Relaxation rate of a kinetically constrained spin chain

In equilibrium the sites of an infinite chain independently hold 0 or 1, with probabilities 1/2 and 1/2. Site i is redrawn at rate 1 in the surroundings 0·00, 0·01, 0·10, 0·11, 1·01, 1·10, 1·11 (the dot is site i), and is frozen otherwise. Bound the generator's gap Δ.

All bounds are rounded outwards (lower ones down, upper ones up). The percentage width comes from the printed bounds, as does the percentage after “at least”, which is rounded down.

Minus the generator is H = Σhᵢ, where hᵢ = g(1 − average over site i), and the rate g depends on the context, which is written with a dot for that site. A site with 11 on its right is always mobile, so that string can spread to free any site, and only constants are invariant.

On 2 free sites (in parentheses) between fixed ones, the nonzero blocks of H are
0(00,01,10,11)00 (and 1 more with this spectrum): [[2,−1,−1,0], [−1,2,0,−1], [−1,0,1,0], [0,−1,0,1]]/2, characteristic polynomial x(x − 1)(2x² − 4x + 1), eigenvalues 0, (2 − √2)/2, 1, (2 + √2)/2
0(00,01,10,11)01 (and 4 more with this spectrum): [[2,−1,−1,0], [−1,2,0,−1], [−1,0,2,−1], [0,−1,−1,2]]/2, eigenvalues 0, 1 (×2), 2
1(00,01,11)00: [[1,−1,0], [−1,2,−1], [0,−1,1]]/2, eigenvalues 0, 1/2, 3/2

On 3 free sites, the slowest blocks of H are
0(000,001,010,011,100,101,110,111)00: [[3,−1,−1,0,−1,0,0,0], [−1,3,0,−1,0,−1,0,0], [−1,0,2,0,0,0,−1,0], [0,−1,0,2,0,0,0,−1], [−1,0,0,0,2,−1,0,0], [0,−1,0,0,−1,3,0,−1], [0,0,−1,0,0,0,1,0], [0,0,0,−1,0,−1,0,2]]/2, characteristic polynomial x(x − 1)(2x − 3)(8x⁵ − 52x⁴ + 120x³ − 118x² + 46x − 5), eigenvalues 0, 0.173, 0.587, 1, 1.26, …
1(000,001,010,011,100,101,110,111)00: [[2,−1,−1,0,0,0,0,0], [−1,3,0,−1,0,−1,0,0], [−1,0,2,0,0,0,−1,0], [0,−1,0,2,0,0,0,−1], [0,0,0,0,1,−1,0,0], [0,−1,0,0,−1,3,0,−1], [0,0,−1,0,0,0,1,0], [0,0,0,−1,0,−1,0,2]]/2, characteristic polynomial x(64x⁷ − 512x⁶ + 1632x⁵ − 2656x⁴ + 2340x³ − 1084x² + 233x − 16), eigenvalues 0, 0.122, 0.423, 0.673, 1.23, …

A short certificate, checked exactly, is M = 0.53{h₁,h₂} + 0.25{h₂,h₃} + 0.22{h₃,h₄} + 0.47{h₁,h₃} + 0.53{h₂,h₄} + {h₁,h₄} + ΣᵢΣ_P aᵢ(P) Pᵢ ≥ 0, where h = ΣP, with one projector P for each context:
context | a₁, a₂, a₃, a₄ | 1 − Σa
0·00 | −0.16, 0.25, 0.35, 0.16 | 0.4
0·01 | 0, −0.05, 0.45, 0.2 | 0.4
0·10 | −0.03, 0.23, 0.25, 0.15 | 0.4
0·11 | 0.35, −0.04, 0.2, 0.09 | 0.4
1·01 | 0.16, 0.57, −0.12, −0.01 | 0.4
1·10 | 0.45, 0.1, 0.1, −0.05 | 0.4
1·11 | 0.45, 0.17, 0, −0.02 | 0.4
The anticommutators have total weight 1 at each distance up to 3, as in H², and farther terms commute and have products ≥ 0. So the translates of M add up to at most H² − 0.4H, and Δ ≥ 0.4.

Upper bounds. A test function Σₓe^(ikx)uₓ gives Δ ≤ f/S, its Dirichlet form over its variance, per site. Below, [w] is 1 where the string w occurs and 0 elsewhere. For u = [10] at k = π, f sums probability × rate × |change|² over one direction of each move that contributes: 0(1→0)0 1/8 × 1/2 × 1; 1(1→0)01 1/16 × 1/2 × 4; 1(1→0)1 1/8 × 1/2 × 1. S is the Fourier sum of the covariances at all distances. The best few distinct bounds from each length of string, with k the best multiple of π/2 or π/3 for each u:
u | mean | covariance at distance 0, 1, … | k | S | f | Δ ≤
[0] | 1/2 | 1/4 | 0 | 1/4 | 7/32 | 7/8
[00] | 1/4 | 3/16, 1/16 | 0 | 5/16 | 11/32 | 11/10
[10] | 1/4 | 3/16, −1/16 | π | 5/16 | 1/4 | 4/5
[010] | 1/8 | 7/64, −1/64, 1/64 | π | 11/64 | 13/64 | 13/11
[100] | 1/8 | 7/64, −1/64, −1/64 | π | 7/64 | 3/32 | 6/7
[1000] | 1/16 | 15/256, −1/256, −1/256, −1/256 | π | 17/256 | 9/128 | 18/17
[11000] | 1/32 | 31/1024, −1/1024, −1/1024, −1/1024, … | π/3 | 17/512 | 49/1024 | 49/34
[100010] | 1/64 | 63/4096, −1/4096, −1/4096, −1/4096, … | π | 73/4096 | 35/1024 | 140/73
Optimizing u on 2, 3, 7, 9 sites (2, 4, 64, 256 parameters, 0.4 s) gives Δ ≤ 0.788, 0.627, 0.531429, 0.531429 at k = π.

Lower bounds. Let εₘ be the least nonzero level of m consecutive terms with the worst fixed boundary. Terms more than 2 apart commute, so their products are ≥ 0, and ‖h‖ ≤ 1. Squaring the block and adding its translates, as Knabe did, then gives Δ ≥ (mεₘ − 2²)/(m − 2), which no length below makes positive. More flexibly, a semidefinite program makes Σᵢⱼhᵢhⱼ/(m − |i − j|) − γΣhᵢ/m + Y⊗1 − 1⊗Y ≥ 0 on the block, where Y acts on the excited states of m − 1 terms, within each class of strings that they connect. Over all translates Y cancels and only distant products are missing, so H² ≥ γH and Δ ≥ γ.
m | largest matrix | εₘ ≥ | that boundary | unknowns in Y | γ | seconds
3 | 8 | 0.1220 | 1…00 | 45 | 0.0987 | 0.04
4 | 16 | 0.1520 | 1…00 | 224 | 0.517 | 0.07
5 | 32 | 0.1544 | 1…00 | 960 | 0.53098 | 0.4
6 | 64 | 0.1545 | 1…00 | 3968 | 0.531418 | 9.7
7 | 128 | 0.1546 | 1…00 | – | not run | 0.07
8 | 256 | 0.1546 | 1…00 | – | not run | 0.3

What mattered at m = 5. Each version of that inequality is limited by a worst block state (uncertified), whose products at distance 0, 1, … add up to about the best γ, in units of its energy. With Y = 0 it has 1, 3, 27, 45, 24% of its energy on successive terms, whereas Y forces equal shares.
version | % of its energy in the leading contexts | products by distance | γ
Y = 0 | 0·00: 71, 0·10: 14, 1·10: 7, 1·01: 6, the rest: 2 | 1.000, −0.969, −0.123, 0.031, 0.001 | none
no products beyond distance 2 | 1·01: 31, 0·00: 23, 0·01: 16, 0·10: 10, the rest: 20 | 1.000, −0.165, −0.443 | 0.392
full | 1·01: 36, 0·00: 26, 0·01: 13, 0·10: 7, the rest: 18 | 1.000, −0.159, −0.410, 0.093, 0.007 | 0.53098

So 0.531418 ≤ Δ ≤ 0.531429, a width of 0.0021% of the upper bound. The level ε₈ ≤ 0.1547, with ≈0, ≈0, ≈0, <1, 2, 26, 46, 26% of its energy on successive terms, lies at least 70% below Δ: the ends put it inside the bulk gap.